Closed-walk bounds for the Kitaev model on a three-coordinated tetragonal net, K = (3, 2, 3)

Spins 1/2, with their three Pauli matrices Γ, sit on an infinite three-coordinated tetragonal net. Its 3D cell has eight sites (A1 to A8), and A4(1,0,0) is A4 shifted by (1,0,0) cells. Each cell's twelve bonds form three symmetry classes:
class 1, K₁ = 3: A1–A3, A2–A4(1,0,0), A5–A8(0,−1,0), A6–A7 (making dimers)
class 2, K₂ = 2: A1–A2, A3–A4, A5–A6, A7–A8 (making dimers)
class 3, K₃ = 3: A1–A6(0,0,−1), A2–A8, A3–A7(−1,−1,−1), A4–A5 (making dimers)
A site uses a different Γ for each of its bonds in H = Σ K ΓᵢΓⱼ. Bound the ground-state energy per site, e, without assuming a flux sector.

Bounds are rounded outwards (lower ones down, upper ones up). Gaps come from the printed bounds.

Kitaev's mapping turns H into free Majorana fermions with conserved bond signs uᵢⱼ = −uⱼᵢ = ±1. For the best signs, e = −⟨|ε|⟩/2, averaged over the eigenvalues ε of Mᵢⱼ = iKuᵢⱼ. Row sums show |ε| ≤ 8. The moments μₙ = ⟨εⁿ⟩ count closed walks, and odd loops cancel against their reverses. Let w₁, w₂, w₃, w₄ be the mean product of iu around these loops, from −1 (π flux) to 1:
w₁: A1–A2–A8–A7–A6–A5–A4–A3, two octagons a cell
w₂: A1–A2–A8–A5(0,1,0)–A6(0,1,0)–A1(0,1,1)–A3(0,1,1)–A7(−1,0,0)–A8(−1,0,0)–A2(−1,0,0)–A4–A3, eight dodecagons a cell
w₃: A1–A2–A8–A5(0,1,0)–A4(0,1,0)–A3(0,1,0)–A1(0,1,0)–A2(0,1,0)–A4(1,1,0)–A3(1,1,0)–A7(0,0,−1)–A6(0,0,−1), four dodecagons a cell
w₄: A1–A2–A8–A5(0,1,0)–A4(0,1,0)–A3(0,1,0)–A7(−1,0,−1)–A8(−1,0,−1)–A2(−1,0,−1)–A4(0,0,−1)–A5(0,0,−1)–A6(0,0,−1), two dodecagons a cell
With ΣK² = 22 at A1,
  μ₂ = 22
  μ₄ = 790
  μ₆ = 32788
  μ₈ = 1462918 + 5184w₁
  μ₁₀ = 68210332 + 803520w₁
  μ₁₂ = 3276817948 + 80606016w₁ + 2519424w₂ + 1259712w₃ + 629856w₄

Cauchy–Schwarz gives e ≥ −√μ₂/2 ≥ −2.3453. An even polynomial that touches t = |ε| from above at 3 and 7 uses more:
  53361 + 9223t² − 137t⁴ + t⁶ − 42000t = (t − 3)²(t − 7)²(121 + 20t + t²) ≥ 0.
Averaging gives 42000⟨|ε|⟩ ≤ 180825 for any flux. So e ≥ −2411/1120 > −2.1527.

For a trial sector, take u = 1 along each bond as listed, but −1 on A3(0,0,1)–A4(0,0,1) and A5(0,0,1)–A6(0,0,1), repeated by (1,1,2), (1,0,0) and (0,1,0). Then w₁ = 1, w₂ = −1, w₃ = −1 and w₄ = 1, and this sector has μ₄ = 790 and μ₆ = 32788. Hölder's inequality gives e ≤ −√(μ₂³/μ₄)/2 ≤ −1.8356, and polynomials under |ε| of degree 8, 12, 16, 20 and 32 give −1.9806, −2.0329, −2.0543, −2.0643 and −2.0787. An uncertified band sum is −2.0858.

Any even polynomial above |ε| on [0, 8] bounds e from below once every loop is given its worst flux. A linear program picks one of each degree, and Sturm's theorem checks it. The last two columns describe the uncertified optimum, and like the gap they use the loop relations.
degree | loop types | e ≥ | with loop relations | relative gap to −2.0787 | touches at t | w₁, w₂, w₃, w₄
2 | 0 | −2.3453 | −2.3453 | 13% | 4.7 | –
4 | 0 | −2.2258 | −2.2258 | 7.1% | 3.8, 8.0 | –
6 | 0 | −2.1473 | −2.1473 | 3.3% | 2.7, 6.6 | –
8 | 1 | −2.1308 | −2.1308 | 2.5% | 2.4, 6.2, 8.0 | −1
10 | 1 | −2.1101 | −2.1101 | 1.5% | 1.9, 5.0, 7.0 | −1
12 | 4 | −2.1074 | −2.1060 | 1.3% | 1.7, 4.7, 6.8, 8.0 | −1, −1, 1, −1
14 | 9 | −2.1004 | −2.0988 | 0.97% | 1.5, 4.0, 5.9, 7.1 | −0.62, −1, 0.62, −0.62
16 | 16 | −2.1003 | −2.0962 | 0.84% | 1.4, 3.8, 5.7, 7.0, 8.0 | −1, 0, 0, −1
18 | 42 | −2.0988 | −2.0932 | 0.70% | 1.2, 3.4, 5.1, 6.5, 7.2 | −0.94, 0.03, 0.03, −0.94
20 | 93 | −2.0986 | −2.0924 | 0.66% | 1.2, 3.2, 5.0, 6.3, 7.2, 8.0 | −0.33, −0.33, −0.33, −0.33
Loops of types 1 and 2 merge into one of type 3, whose sign is their product. That relation requires −w₁ − w₂ − w₃ ≤ 1. Without the relations, the optimum at degree 12 has w₁ = −1, w₂ = −1 and w₃ = −1, which makes the left side 3.

The best lower bound is the table's entry for degree 20 with loop relations, from a separate polynomial that isn't printed. So −2.0924 ≤ e ≤ −2.0787. The 0.0137 between the bounds is too wide for this energy argument to fix the sign of w₁, w₂ or w₃. Only w₁, w₂ and w₃ were tested in this way.